Low levels of a Coulomb potential with core polarization, bounded by tangent power laws

In the continuum in three dimensions, H = −½∇² + V(r) in atomic units, with V(r) = −1/r − 0.5/(r² + 4)². A level (n,ℓ) has n radial nodes and angular momentum ℓ. Bound (0,0), (0,1), (0,2), (1,1), (2,0), (1,2), (0,4), (2,1) and (3,0), with errors relative to each level's binding energy.

Bounds are rounded outwards (lower ones down, upper ones up). Errors and gaps come from the printed numbers.

Here V′ = 1/r² + 2r/(4 + r²)³ is positive, and V″ = −2/r³ + 2/(4 + r²)³ − 12r²/(4 + r²)⁴. If V is a convex function of h(r), each tangent c + a h lies below V and bounds every level from below, by min–max. Concavity gives upper bounds. Any contact radius t is valid. The tables round the best t, and give the tangent's a and c, the level in the potential a h, and the bound that results. Errors are measured from the middle of the node count's intervals, in the last table.

For h = r², rV″ − V′ = −3/r² − 12r³/(4 + r²)⁴ is negative, so V is concave in h. Then a = 0.5/t³ + 1/(4 + t²)³ and c = −1.5/t − 0.5/(4 + t²)² − t²/(4 + t²)³. The oscillator gives E ≤ c + M√(0.5a), with M = 4n + 2ℓ + 3. This is best where t³V′ = t + 2t⁴/(4 + t²)³ equals 0.25M².
level | M | t | a | c | level of a h | upper | error
(0,0) | 3 | 2.2 | 0.04840 | −0.6952 | 0.4667 | −0.228 | 56%
(0,1) | 5 | 6.2 | 0.002111 | −0.2427 | 0.1624 | −0.080 | 37%
(0,2) | 7 | 12.2 | 0.00027563 | −0.12301 | 0.08218 | −0.0408 | 27%
(1,1) | 9 | 20 | 0.00006252 | −0.07501 | 0.05032 | −0.0246 | 56%
(2,0) | 11 | 30 | 0.00001852 | −0.05000 | 0.03347 | −0.0165 | 71%
(1,2) | 11 | 30 | 0.00001852 | −0.05000 | 0.03347 | −0.0165 | 47%
(0,4) | 11 | 30 | 0.00001852 | −0.05000 | 0.03347 | −0.0165 | 18%
(2,1) | 13 | 42 | 6.749×10⁻⁶ | −0.03571 | 0.02388 | −0.0118 | 62%
(3,0) | 15 | 56 | 2.847×10⁻⁶ | −0.02679 | 0.01790 | −0.0088 | 72%

For h = −1/r^(3/2), rV″ + 5V′/2 = 0.5/r² + 7r/(4 + r²)³ − 12r³/(4 + r²)⁴ is positive, so V is convex in h. Then a = 2√t (1 + 2t³/(4 + t²)³)/3 and c = (−2/t − 3/(4 + t²)² + 8t²/(4 + t²)³)/6. By scaling, E ≥ c + 0.5ε(2a)⁴, where ε is a node-count bound for −∇² − 1/r^(3/2).
level | ε | t | a | c | level of a h | lower | error
(0,0) | −0.29863 | 0.7 | 0.5620 | −0.4938 | −0.2383 | −0.733 | 42%
(0,1) | −0.0026538 | 3.3 | 1.2374 | −0.0989 | −0.0498 | −0.149 | 17%
(0,2) | −0.00019705 | 8.1 | 1.9033 | −0.04100 | −0.02069 | −0.0617 | 11%
(1,1) | −0.00043492 | 6.2 | 1.6703 | −0.05337 | −0.02708 | −0.0805 | 44%
(2,0) | −0.0014003 | 4.2 | 1.38624 | −0.07811 | −0.04137 | −0.1195 | 113%
(1,2) | −0.000055882 | 12.3 | 2.3404 | −0.02707 | −0.01341 | −0.0405 | 29%
(0,4) | −0.0000080925 | 24 | 3.266 | −0.01389 | −0.00737 | −0.0213 | 6.5%
(2,1) | −0.00011355 | 9.7 | 2.0803 | −0.03428 | −0.01701 | −0.0513 | 63%
(3,0) | −0.00030303 | 7 | 1.772 | −0.04736 | −0.02390 | −0.0713 | 127%

For h = −1/√r, rV″ + 3V′/2 = −0.5/r² + 5r/(4 + r²)³ − 12r³/(4 + r²)⁴ is negative, so V is concave in h. Then a = 2/√t + 4t^(5/2)/(4 + t²)³ and c = 1/t − 0.5/(4 + t²)² + 4t²/(4 + t²)³. By scaling, E ≤ c + 0.5ε(2a)^(4/3), where ε is a node-count bound for −∇² − 1/√r.
level | ε | t | a | c | level of a h | upper | error
(0,0) | −0.43804 | 1.23 | 1.8434 | 0.8327 | −1.2474 | −0.414 | 20%
(0,1) | −0.28661 | 4.4 | 0.9662 | 0.2324 | −0.3449 | −0.112 | 12%
(0,2) | −0.2215 | 9.7 | 0.64340 | 0.10344 | −0.15501 | −0.0515 | 7.6%
(1,1) | −0.2098 | 11.4 | 0.59308 | 0.08791 | −0.13171 | −0.0438 | 22%
(2,0) | −0.19755 | 13.7 | 0.54074 | 0.07309 | −0.10965 | −0.0365 | 35%
(1,2) | −0.17681 | 19.1 | 0.45776 | 0.05238 | −0.07859 | −0.0262 | 16%
(0,4) | −0.15917 | 26 | 0.392276 | 0.038469 | −0.057587 | −0.01911 | 4.5%
(2,1) | −0.16941 | 22 | 0.4265 | 0.04547 | −0.06852 | −0.0230 | 27%
(3,0) | −0.1617 | 25 | 0.40005 | 0.04001 | −0.06005 | −0.0200 | 36%

A validated node count gives the true levels. They are shown with the gap between the best bounds above, the uncertified mean radius, and the local power 1 + rV″/V′ there:
level | E between | envelope gap | ⟨r⟩ | power
(0,0) | −0.5154 and −0.5153 | 62% | 1.48 | −0.98
(0,1) | −0.1270 and −0.1269 | 29% | 4.92 | −1.02
(0,2) | −0.05572 and −0.05571 | 18% | 10.5 | −1.00
(1,1) | −0.056061 and −0.056060 | 65% | 12.4 | −1.00
(2,0) | −0.056031 and −0.056030 | 148% | 13.4 | −1.00
(1,2) | −0.03132 and −0.03131 | 46% | 20.9 | −1.00
(0,4) | −0.020003 and −0.020002 | 11% | 27.5 | −1.00
(2,1) | −0.0314546 and −0.0314545 | 90% | 22.8 | −1.00
(3,0) | −0.0314447 and −0.0314446 | 163% | 23.9 | −1.00

Of the eight steps between these levels in order of energy, the envelopes prove (0,0) < (0,1), (0,1) < (1,1), (0,2) < (2,1) and (1,2) < (0,4). Concavity in r² itself (Baumgartner–Grosse–Martin) puts (2,0) below (1,2) and (1,2) below (0,4), in fact by 0.025 and 0.011.